Onsager's bound for 95 line charges in a round harmonic trap

95 classical line charges (or point vortices) move in a plane: 50 of kind A (charge q = 1), 25 of kind B (charge q = 2) and 20 of kind C (charge q = 6). A pair at distance r has the energy −qq′ ln r, and the trap gives each particle qρ²/2, where ρ is its distance from the centre. Enclose the lowest energy E₀.

Bounds are rounded outwards (lower ones down, upper ones up). Gaps come from the printed bounds, and shares of the gap are rounded so that they add up.

Onsager's idea is to smear each charge over a disc of radius a. By Newton's theorem that can only lower the repulsions, and it adds the self-energy q²(1/8 − ½ ln a). The result is a charged fluid, whose energy is convex in its density, so it can't lie below the fluid's equilibrium.

The fluid. A layer that encloses the charge y balances at ρ² = y, and adds (y/2)(1 − ln y) per unit charge, whose integral is y²(3/8 − ¼ ln y). Here y runs from 0 to 220, so ρ runs from 0 to 14.8324 and the energy is −47112.893.

Smearing also raises a particle's trap energy by (1/4)qa². The two costs are least at a² = q, when the disc has the fluid's density, and then total q²(3/8 − ½ ln a). The table uses the unrounded a.
kind | a | cost each | cost in all
A | 1 | 0.375 | 18.750
B | 1.4142 | 0.80685 | 20.171
C | 2.4495 | −2.62584 | −52.517
Subtracting (−13.596) gives E₀ ≥ −47099.30.

The best of 300 numerical descents gives −47099.30 ≤ E₀ ≤ −47097.95. Its particles lie at these ρ:
kind | fluid | crystal | 2a | median distance to the nearest particle of any kind
A | 0.00–14.83 | 50 at 3.41–14.17 | 2.00 | 1.84
B | 0.00–14.83 | 25 at 0.89–13.71 | 2.83 | 2.18
C | 0.00–14.83 | 20 at 2.86–12.65 | 4.90 | 3.15

Overlapping discs account for 14.3% of the gap (uncertified, from unrounded values): 31 AA pairs within 2.00, the closest at 1.64 (1.2%); 39 AB pairs within 2.41, the closest at 2.05 (2.1%); 62 AC pairs within 3.45, the closest at 3.04 (4.7%); 13 BB pairs within 2.83, the closest at 2.45 (1.2%); 33 BC pairs within 3.86, the closest at 3.45 (3.4%) and 18 CC pairs within 4.90, the closest at 4.53 (1.7%). The rest is the smeared crystal's energy above the fluid's. Relative to Σq² = 870, the gap is 0.16%. Other shapes, each at its best size, do no better:
smearing | lower bound | gap
hollow rings | −47141.4 | 5.0%
Gaussian clouds | −47116.1 | 2.1%
discs of one radius, 1.989 | −47140.2 | 4.9%